Building the Kantorovich potential of four electrons on 11 sites of a face-centred cubic lattice

A finite lattice model has four electrons, at most one per site. With coordinates in units of 1/√2, the sites are A (0,1,0), B (2,1,0), C (2,0,1), D (1,1,1), E (0,2,1), F (1,0,2), G (0,1,2), H (1,2,2), J (2,3,2), K (3,4,2), L (0,2,3). The softened Coulomb pair energy 120/√(r² + 1) is rounded to w = 85, 69, 60, 54, 49, 45, 42, 38, 36, 35 at squared distances r² = 1, 2, 3, 4, 5, 6, 7, 9, 10, 11. The mean occupations are ρ = A 0.25, B 0.2, C 0.2, D 0.4, E 0.4, F 0.4, G 0.95, H 0.4, J 0.2, K 0.2, L 0.4. A plan is a mixture of configurations (lists of occupied sites) with these means, and V is the least mean repulsion of any plan. No quantum state with these occupations has less.

The pair energies are
   B  C  D  E  F  G  H  J  K  L
A 69 60 85 85 60 69 60 45 35 49
B    85 85 60 60 54 60 54 42 42
C       85 54 85 60 60 49 38 45
D          85 85 85 85 60 42 60
E             60 85 85 60 42 69
F                85 69 49 36 60
G                   85 54 38 85
H                      85 54 85
J                         85 60
K                            42

Given any potential u on the sites, call a configuration's repulsion minus its sum of u its net energy. If c is the lowest of the 330 net energies, averaging gives V ≥ c + Σ u_i ρ_i. Start from the Fermi–Amaldi potential, 3/4 of Σ_{j≠i} w_ij ρ_j, rounded: u = A 182, B 171, C 179, D 212, E 199, F 189, G 171, H 208, J 169, K 123, L 180. The lowest is ACJL, with c = 308 − 182 − 179 − 169 − 180 = −402, so V ≥ −402 + 731.55 = 329.55.

If every lowest configuration has at most k electrons in a set S, but ρ(S) > k, raising u on S by δ gains δ(ρ(S) − k), until a fuller configuration ties. Each step scans many sets for an S with a large gain. It lists the configurations that are lowest, then one that ties with them soonest and its present net energy. A site written twice counts double, and is raised by 2δ.
1. S = G has ρ = 0.95 but gets none from ACJL. ACGJ has 1 there, at 337 − 182 − 179 − 171 − 169 = −364, so δ = 38. Now u = (182, 171, 179, 212, 199, 189, 209, 208, 169, 123, 180), c = −402, V ≥ 365.65.
2. S = DFGH has ρ = 2.15 but gets at most 1 from ACGJ, ACJL. AFHK has 2 there, at 314 − 182 − 189 − 208 − 123 = −388, so δ = 14. Now u = (182, 171, 179, 226, 199, 203, 223, 222, 169, 123, 180), c = −416, V ≥ 381.75.
3. S = DEGL has ρ = 2.15 but gets at most 1 from ACGJ, AFHK. CEGJ has 2 there, at 362 − 179 − 199 − 223 − 169 = −408, so δ = 8. Now u = (182, 171, 179, 234, 207, 203, 231, 222, 169, 123, 188), c = −424, V ≥ 390.95.
4. S = EFGHL has ρ = 2.55 but gets at most 2 from ACGJ, CEGJ, DGKL. BEFL has 3 there, at 351 − 171 − 207 − 203 − 188 = −418, so δ = 6. Now u = (182, 171, 179, 234, 213, 209, 237, 228, 169, 123, 194), c = −436, V ≥ 394.25.
5. S = ABDEGH has ρ = 2.6 but gets 2 from BEFL, CEGJ, DGKL, EFGK. DGHK has 3 there, at 389 − 234 − 237 − 228 − 123 = −433, so δ = 3. Now u = (185, 174, 179, 237, 216, 209, 240, 231, 169, 123, 194), c = −442, V ≥ 396.05.
6. S = ABDEGHJL has ρ = 3.2 but gets at most 3 from BEFL, CEGJ, DGHK, DGKL, EFGK. DGJL has 4 there, at 404 − 237 − 240 − 169 − 194 = −436, so δ = 6. Now u = (191, 180, 179, 243, 222, 209, 246, 237, 175, 123, 200), c = −460, V ≥ 397.25.
7. S = ADEFGHL has ρ = 3.2 but gets at most 3 from BEFL, CEGJ, DGHK, DGJL, DGKL. AFGH has 4 there, at 428 − 191 − 209 − 246 − 237 = −455, so δ = 5. Now u = (196, 180, 179, 248, 227, 214, 251, 242, 175, 123, 205), c = −475, V ≥ 398.25.
8. S = EGHL has ρ = 2.15 but gets 2 from AFGH, BEFL, DEFL, DGHK, DGJL, DGKL. BEGH has 3 there, at 429 − 180 − 227 − 251 − 242 = −471, so δ = 4. Now u = (196, 180, 179, 248, 231, 214, 255, 246, 175, 123, 209), c = −483, V ≥ 398.85.
9. S = ACEJK has ρ = 1.25 but gets 1 from AFGH, BEFL, BEGH, DEFL, DGHK, DGJL, DGKL. ACGH has 2 there, at 394 − 196 − 179 − 255 − 246 = −482, so δ = 1. Now u = (197, 180, 180, 248, 232, 214, 255, 246, 176, 124, 209), c = −484, V ≥ 399.1.
10. S = BCDFG has ρ = 2.15 but gets 2 from ACGH, AFGH, BEFL, BEGH, CEGH, DEFL, DGHK, DGJL, DGKL, EFGJ. BFGH has 3 there, at 413 − 180 − 214 − 255 − 246 = −482, so δ = 2. Now u = (197, 182, 182, 250, 232, 216, 257, 246, 176, 124, 209), c = −488, V ≥ 399.4.
11. S = ABCDDEFGG has ρ = 4.15 but gets at most 4 from ACGH, AFGH, BEFL, BEGH, BFGH, CEGH, DEFL, DGHK, DGJL, DGKL, EFGJ. BDGL has 5 there, at 411 − 182 − 250 − 257 − 209 = −487, so δ = 1. Now u = (198, 183, 183, 252, 233, 217, 259, 246, 176, 124, 209), c = −492, V ≥ 399.55.

The lowest configurations can now be mixed into ρ, and such a plan attains the bound:
probability | configuration | repulsion | sum of u
0.2 | DGKL | 85 + 42 + 60 + 38 + 85 + 42 = 352 | 844
0.2 | EFGJ | 60 + 85 + 60 + 85 + 49 + 54 = 393 | 885
0.15 | AFGH | 60 + 69 + 60 + 85 + 69 + 85 = 428 | 920
0.15 | BDGL | 85 + 54 + 42 + 85 + 60 + 85 = 411 | 903
0.1 | ACGH | 60 + 69 + 60 + 60 + 60 + 85 = 394 | 886
0.1 | CEGH | 54 + 60 + 60 + 85 + 85 + 85 = 429 | 921
0.05 | BEGH | 60 + 54 + 60 + 85 + 85 + 85 = 429 | 921
0.05 | DEFL | 85 + 85 + 60 + 60 + 69 + 60 = 419 | 911
Hence V = 0.2·352 + 0.2·393 + 0.15·428 + 0.15·411 + 0.1·394 + 0.1·429 + 0.05·429 + 0.05·419 = 399.55, which is 88.11 below the mean field, Σ_{i<j} w_ij ρ_i ρ_j ≈ 487.66. Relative to that 88.11, the gap was 79% initially, 9.8% after step 3, 2.6% after step 6, 0.51% after step 9 and 0.17% after step 10.

An error in the potential leaves the bound valid, at this price:
change | a lowest configuration | change in c | change in Σ u_i ρ_i | loss
u_G + 5 | ACGH | −5 | 4.75 | 0.25
u_G − 5 | DEFL | 0 | −4.75 | 4.75
u_E + 5 | BEGH | −5 | 2 | 3
u_E − 5 | ACGH | 0 | −2 | 2
u_H + 5 | ACGH | −5 | 2 | 3
u_H − 5 | BDGL | 0 | −2 | 2
u_A + 5 | ACGH | −5 | 1.25 | 3.75
u_A − 5 | BDGL | 0 | −1.25 | 1.25